Mean inverse distances in the exact ground state of masses 4/3, 1 and ∞ and charges −1, −1 and 20

In the 3D continuum (ħ = 1), three particles with masses 4/3, 1 and ∞ and charges −1, −1 and 20 have
H = 3p₁²/8 + p₂²/2 + 1/r₁₂ − 20/r₁₃ − 20/r₂₃.
E is the bottom of the spectrum, with particle 3 fixed. Bound ⟨1/r₁₂⟩ and ⟨1/r₂₃⟩ in the ground state.

Final and intermediate bounds are rounded outwards (lower ones down, upper ones up), with their coefficients rounded in the safe direction and ⟨r₁₂⟩ up. Percentages come from the printed numbers.

1. A trial state. Any state's mean energy bounds E from above. Put r₁₂ = x + y, r₁₃ = x + z, r₂₃ = y + z, with volume r₁₂r₁₃r₂₃ dx dy dz. For the weight exp(−αx − βy − γz), let Π = αβγ. In units of 1/Π³, the overlap (the integral of 1) is 2(α + β + γ)(αβ + αγ + βγ) − 4Π, and the integral of 1/r₁₂ is 2α²β² + (α + β + γ)Π. By parts, ψ = e^(−F) has ⟨p²⟩ = ⟨∇²F⟩/2. Take ψ = exp(−2r₁₃ − 3r₂₃/2).
ψ² has (α, β, γ) = (4, 3, 7), Π = 84 and overlap 2·14·61 − 4·84 = 1372. 1/r₁₂ gives 2·12² + 1176 = 1464, 1/r₁₃ gives 2·28² + 1176 = 2744 and 1/r₂₃ gives 2·21² + 1176 = 2058.
Then p₁² gives 2·2744 = 5488 and p₂² gives (3/2)·2058 = 3087. The kinetic energy is (3/8)·5488 + (1/2)·3087 = 7203/2 and the net attraction is −1464 + 20·2744 + 20·2058 = 94576.
Multiplying the exponents by λ gives ⟨H⟩ ≤ 2.625λ² − 68.9329λ. At λ ≈ 13.13, E ≤ −68.9329²/(4·2.625) ≤ −452.54. That's below the threshold −800/3, so a ground state exists.

2. Bazley's bound. Without 1/r₁₂ the ground state is exp(−80r₁₃/3 − 20r₂₃), at −800/3 − 200 = −1400/3, and the next level is 150 higher. The bare ground state has ⟨r₁₂⟩ = 3/(160/3) + 3/40 − (3·(80/3)² + 7·(80/3)·20 + 3·20²)/(2·(140/3)³) ≤ 0.09649, so by Cauchy–Schwarz 1/r₁₂ is at least 1/0.09649 times its projector. That lifts this one state and leaves the next level where it is.
E ≥ −1400/3 + min(1/0.09649, 150) ≥ −456.31.

3. Varying the repulsion. The ground state is a trial state for H + s/r₁₂, so a lower bound L on that gives s⟨1/r₁₂⟩ ≥ L + 452.54.
s = −1: L = −1400/3 ≥ −466.67, so ⟨1/r₁₂⟩ ≤ 14.2.
s = −0.5: L = −1400/3 + min((1/2)/0.09649, 150) ≥ −461.49, so ⟨1/r₁₂⟩ ≤ 17.9.
s = 6.5: L = −1400/3 + min(7.5/0.09649, 150) ≥ −388.94, so ⟨1/r₁₂⟩ ≥ 9.78.
s = 13: L = −1400/3 + min(14/0.09649, 150) ≥ −321.58, so ⟨1/r₁₂⟩ ≥ 10.0.
s = 20: L = −1400/3 + min(21/0.09649, 150) ≥ −316.67, so ⟨1/r₁₂⟩ ≥ 6.79.

4. Varying particle 2's attraction. The same works for H + s/r₂₃. For 1s exponents a and b, ⟨r₁₂⟩ = 3/(2a) + 3/(2b) − (3a² + 7ab + 3b²)/(2(a + b)³).
s = −5: the exponent becomes 25 and ⟨r₁₂⟩ ≤ 0.08481; L = −800/3 − 25²/2 + min(1/0.08481, 200) ≥ −567.38, so ⟨1/r₂₃⟩ ≤ 23.0.
s = −3: the exponent becomes 23 and ⟨r₁₂⟩ ≤ 0.08877; L = −800/3 − 23²/2 + min(1/0.08877, 198.375) ≥ −519.91, so ⟨1/r₂₃⟩ ≤ 22.5.
s = 3: the exponent becomes 17 and ⟨r₁₂⟩ ≤ 0.1075; L = −800/3 − 17²/2 + min(1/0.1075, 108.375) ≥ −401.87, so ⟨1/r₂₃⟩ ≥ 16.8.
s = 5: the exponent becomes 15 and ⟨r₁₂⟩ ≤ 0.1175; L = −800/3 − 15²/2 + min(1/0.1175, 84.375) ≥ −370.66, so ⟨1/r₂₃⟩ ≥ 16.3.

5. The virial theorem. The kinetic energy is T = −E ≥ 452.54, and dilating the bare bound −1400/3 limits the attraction to 2√((1400/3)T). The repulsion is the attraction less 2T, and that limit falls for T > 350/3, so ⟨1/r₁₂⟩ ≤ 2(√((1400/3)·452.54) − 452.54) ≤ 14.1.

Result: 10.0 ≤ ⟨1/r₁₂⟩ ≤ 14.1 and 16.8 ≤ ⟨1/r₂₃⟩ ≤ 22.5. The trial state has 14.0 and 19.7, and the widths are 29.3% and 28.9% of those, against 0.83% for the energy. A large basis gives 13.9 and 19.6 (uncertified).

Second case. Three particles with masses 4/3, 1 and ∞ and charges −3/4, −1 and 20 have
H = 3p₁²/8 + p₂²/2 + 3/(4r₁₂) − 15/r₁₃ − 20/r₂₃.

1. A trial state. Take ψ = exp(−r₁₃/2 − r₂₃/2).
ψ² has (α, β, γ) = (1, 1, 2), Π = 2 and overlap 2·4·5 − 4·2 = 32. 1/r₁₂ gives 2·1² + 8 = 10, 1/r₁₃ gives 2·2² + 8 = 16 and 1/r₂₃ gives 2·2² + 8 = 16.
Then p₁² gives (1/2)·16 = 8 and p₂² gives (1/2)·16 = 8. The kinetic energy is (3/8)·8 + (1/2)·8 = 7 and the net attraction is −(3/4)·10 + 15·16 + 20·16 = 1105/2.
Multiplying the exponents by λ gives ⟨H⟩ ≤ 0.21875λ² − 17.26562λ. At λ ≈ 39.46, E ≤ −17.26562²/(4·0.21875) ≤ −340.687. That's below the threshold −200, so a ground state exists.

2. Bazley's bound. Without 3/(4r₁₂) the ground state is exp(−20r₁₃ − 20r₂₃), at −150 − 200 = −350, and the next level is 225/2 higher. The bare ground state has ⟨r₁₂⟩ = 35/(16·20) = 7/64, so by Cauchy–Schwarz 3/(4r₁₂) is at least (3/4)/(7/64) times its projector.
E ≥ −350 + min((3/4)/(7/64), 225/2) = −2402/7 ≥ −343.143.

3. Varying the repulsion. The ground state is a trial state for H + s/r₁₂, so a lower bound L on that gives s⟨1/r₁₂⟩ ≥ L + 340.687.
s = −0.75: L = −350, so ⟨1/r₁₂⟩ ≤ 12.5.
s = −0.375: L = −350 + min((3/8)/0.1094, 225/2) ≥ −346.573, so ⟨1/r₁₂⟩ ≤ 15.7.
s = 5.65: L = −350 + min(6.4/0.1094, 225/2) ≥ −291.500, so ⟨1/r₁₂⟩ ≥ 8.70.
s = 11.25: L = −350 + min(12/0.1094, 225/2) ≥ −240.311, so ⟨1/r₁₂⟩ ≥ 8.92.
s = 17.25: L = −350 + min(18/0.1094, 225/2) = −237.5, so ⟨1/r₁₂⟩ ≥ 5.98.

4. Varying particle 2's attraction. The same works for H + s/r₂₃.
s = −4: the exponent becomes 24 and ⟨r₁₂⟩ ≤ 0.1006; L = −150 − 24²/2 + min((3/4)/0.1006, 112.5) ≥ −430.545, so ⟨1/r₂₃⟩ ≤ 22.5.
s = −2: the exponent becomes 22 and ⟨r₁₂⟩ ≤ 0.1045; L = −150 − 22²/2 + min((3/4)/0.1045, 112.5) ≥ −384.823, so ⟨1/r₂₃⟩ ≤ 22.1.
s = 2: the exponent becomes 18 and ⟨r₁₂⟩ ≤ 0.1156; L = −150 − 18²/2 + min((3/4)/0.1156, 112.5) ≥ −305.513, so ⟨1/r₂₃⟩ ≥ 17.5.
s = 4: the exponent becomes 16 and ⟨r₁₂⟩ ≤ 0.1237; L = −150 − 16²/2 + min((3/4)/0.1237, 96) ≥ −271.937, so ⟨1/r₂₃⟩ ≥ 17.1.

5. The virial theorem. The kinetic energy is T = −E ≥ 340.687, and dilating the bare bound −350 limits the attraction to 2√(350T). The repulsion is the attraction less 2T, and that limit falls for T > 175/2, so ⟨1/r₁₂⟩ ≤ 2(√(350·340.687) − 340.687)/(3/4) ≤ 12.4.

Result: 8.92 ≤ ⟨1/r₁₂⟩ ≤ 12.4 and 17.5 ≤ ⟨1/r₂₃⟩ ≤ 22.1. The trial state has 12.3 and 19.7, and the widths are 28.3% and 23.4% of those, against 0.72% for the energy. A large basis gives 12.2 and 19.8 (uncertified).